Casimir inequalities for the spin-(3/2, 1, 3/2) Heisenberg chain of linked isosceles triangles

Each cell n ∈ ℤ has spins aₙ, bₙ and cₙ of lengths 3/2, 1 and 3/2 (ħ = 1), and

H = Σₙ [2 (aₙ·bₙ + bₙ·cₙ) + 4 aₙ·cₙ + cₙ·aₙ₊₁].

Bound the ground-state energy per cell, e, in exact rationals by adding angular momenta.

Bounds and percentage ranges are rounded outwards (lower ends down, upper ends up). The gap and percentages come from the printed bounds.

Averaged over n, let x = ⟨aₙ·bₙ + bₙ·cₙ⟩/2, y = ⟨aₙ·cₙ⟩ and z = ⟨cₙ·aₙ₊₁⟩, so that e = 4x + 4y + z. A block here is two groups of spins, with one coupling inside each and one between them. The pairs in a group of total length A add up to [A(A + 1) − Σs(s + 1)]/2, and groups of lengths A ≥ B have a scalar product in [−B(A + 1), AB]. A block's lowest level, averaged over its images under the lattice's symmetries, is a linear inequality on the means, and a linear program combines these.

Single bonds give x ≥ −5/2, y ≥ −15/4 and z ≥ −15/4, so e ≥ −10 − 15 − 15/4 = −115/4 = −28.75.

Blocks of three spins:
- With a₁ + c₁ of length 0, 1, 2 or 3, b₁·(a₁ + c₁) + 2 a₁·c₁ is at least 0 − 15/2 = −15/2, −2 − 11/2 = −15/2, −3 − 3/2 = −9/2 or −4 + 9/2 = 1/2, so x + y ≥ −15/4 (the last optimum had −25/4).
- (a₁ + b₁ + c₁)² ≥ 0 puts its three pairs' sum at or above (0 − 2×15/4 − 2)/2, so 2x + y ≥ −19/4 (was −35/4).
- c₁·(a₁ + a₂) ≥ −3/2×(3 + 1), so y + z ≥ −6 (was −15/2).
Then e = 2(x + y) + (2x + y) + (y + z) ≥ −15/2 − 19/4 − 6 = −73/4 = −18.25. An optimal point is x = −1, y = −11/4, z = −13/4. Such blocks of four, five or six gain nothing in x, y and z alone.

Bring in the uncoupled p = ⟨bₙ·aₙ₊₁ + cₙ·bₙ₊₁⟩/2 and q = ⟨aₙ·aₙ₊₁ + cₙ·cₙ₊₁⟩/2, which must cancel in the end:
- With a₁ + b₁ + a₂ of length 0, 1, 2, 3 or 4, 8 c₁·(a₁ + b₁ + a₂) + 3 (a₁·b₁ + a₁·a₂ + b₁·a₂) is at least −57/4, −125/4, −165/4, −177/4 or −177/4, so 11x + 8y + 8z + 3p + 3q ≥ −177/4.
- With a₁ + b₁ of length ½, 3/2 or 5/2, −5 a₂·(a₁ + b₁) + 3 a₁·b₁ is at least −15/4 − 15/2 = −45/4, −45/4 − 3 = −57/4 or −75/4 + 9/2 = −57/4, so 3x − 5p − 5q ≥ −57/4.
Then e = 3(x + y) + (5/64)(11x + 8y + 8z + 3p + 3q) + (3/64)(3x − 5p − 5q) + (3/8)(y + z) ≥ −45/4 − 885/256 − 171/256 − 9/4 = −141/8 = −17.625. An optimal point is x = −3/8, y = −27/8, z = −21/8, p = 3/8, q = 9/4.

All two-group blocks of up to six among seven consecutive spins (ordered a₁, b₁, c₁, a₂, …), with 12 unknowns, give e ≥ −17.6122 from 9 inequalities, a separate certificate that is not printed. The uncoupled p and q were picked with hindsight, by trying subsets of the means in this program's certificate.

From above, take products of blocks in which two groups at full length are coupled to their least total spin. The projection theorem gives the moments, and a bond between blocks has their product. Periods of 1, 2 and 3 cells were searched.
- Single spins, repeated every cell: point a₁ up and b₁, c₁ down. Then x = (−3/2 + 3/2)/2 = 0, y = −9/4 and z = −9/4, so e ≤ −45/4 = −11.25.
- Pairs, repeated every cell: couple a₁ with c₁ to a singlet, so that ⟨a₁·c₁⟩ = −15/4; point b₁ up. Then x = 0, y = −15/4 and z = 0, so e ≤ −15.
- Up to five spins: nothing lower was found.

Numerically, weighted clusters of 7 spins certify e ≥ −16.394 (0.4 s for the best cluster tried), and a matrix-product state of bond dimension 32 certifies e ≤ −16.152 (3 s). The gap between the rational bounds −17.6122 (from all two-group blocks) and −15 is 2.61, about 16% of |e| ≈ 16.152. By the numerical bounds, the rational lower bound's own error is 46 to 56% of that gap.

The matrix-product state has x = −0.515, y = −3.104, z = −1.676, p = 0.244 and q = 1.297 (uncertified). Its excess over −141/8 is the sum of each inequality's slack times its multiplier:

inequality | slack | multiplier | product
x + y ≥ −15/4 | 0.131 | 3 | 0.393
11x + 8y + 8z + 3p + 3q ≥ −177/4 | 4.968 | 5/64 | 0.388
3x − 5p − 5q ≥ −57/4 | 5.000 | 3/64 | 0.234
y + z ≥ −6 | 1.220 | 3/8 | 0.458

These products, from the rounded means, add up to 1.473.

With coupling J on the z bonds, e = 4x + 4y + Jz. Keep to coupled pairs. Other blocks then matter too:
- With a₁ + c₁ of length 0, 1, 2 or 3, 2 b₁·(a₁ + c₁) + a₁·c₁ is at least 0 − 15/4 = −15/4, −4 − 11/4 = −27/4, −6 − 3/4 = −27/4 or −8 + 9/4 = −23/4, so 4x + y ≥ −27/4.

J | optimal x, y, z | e ≥
0 to 3 | −1, −11/4, −13/4 | −15 − (13/4)J
3 to 16 | −9/8, −9/4, −15/4 | −27/2 − (15/4)J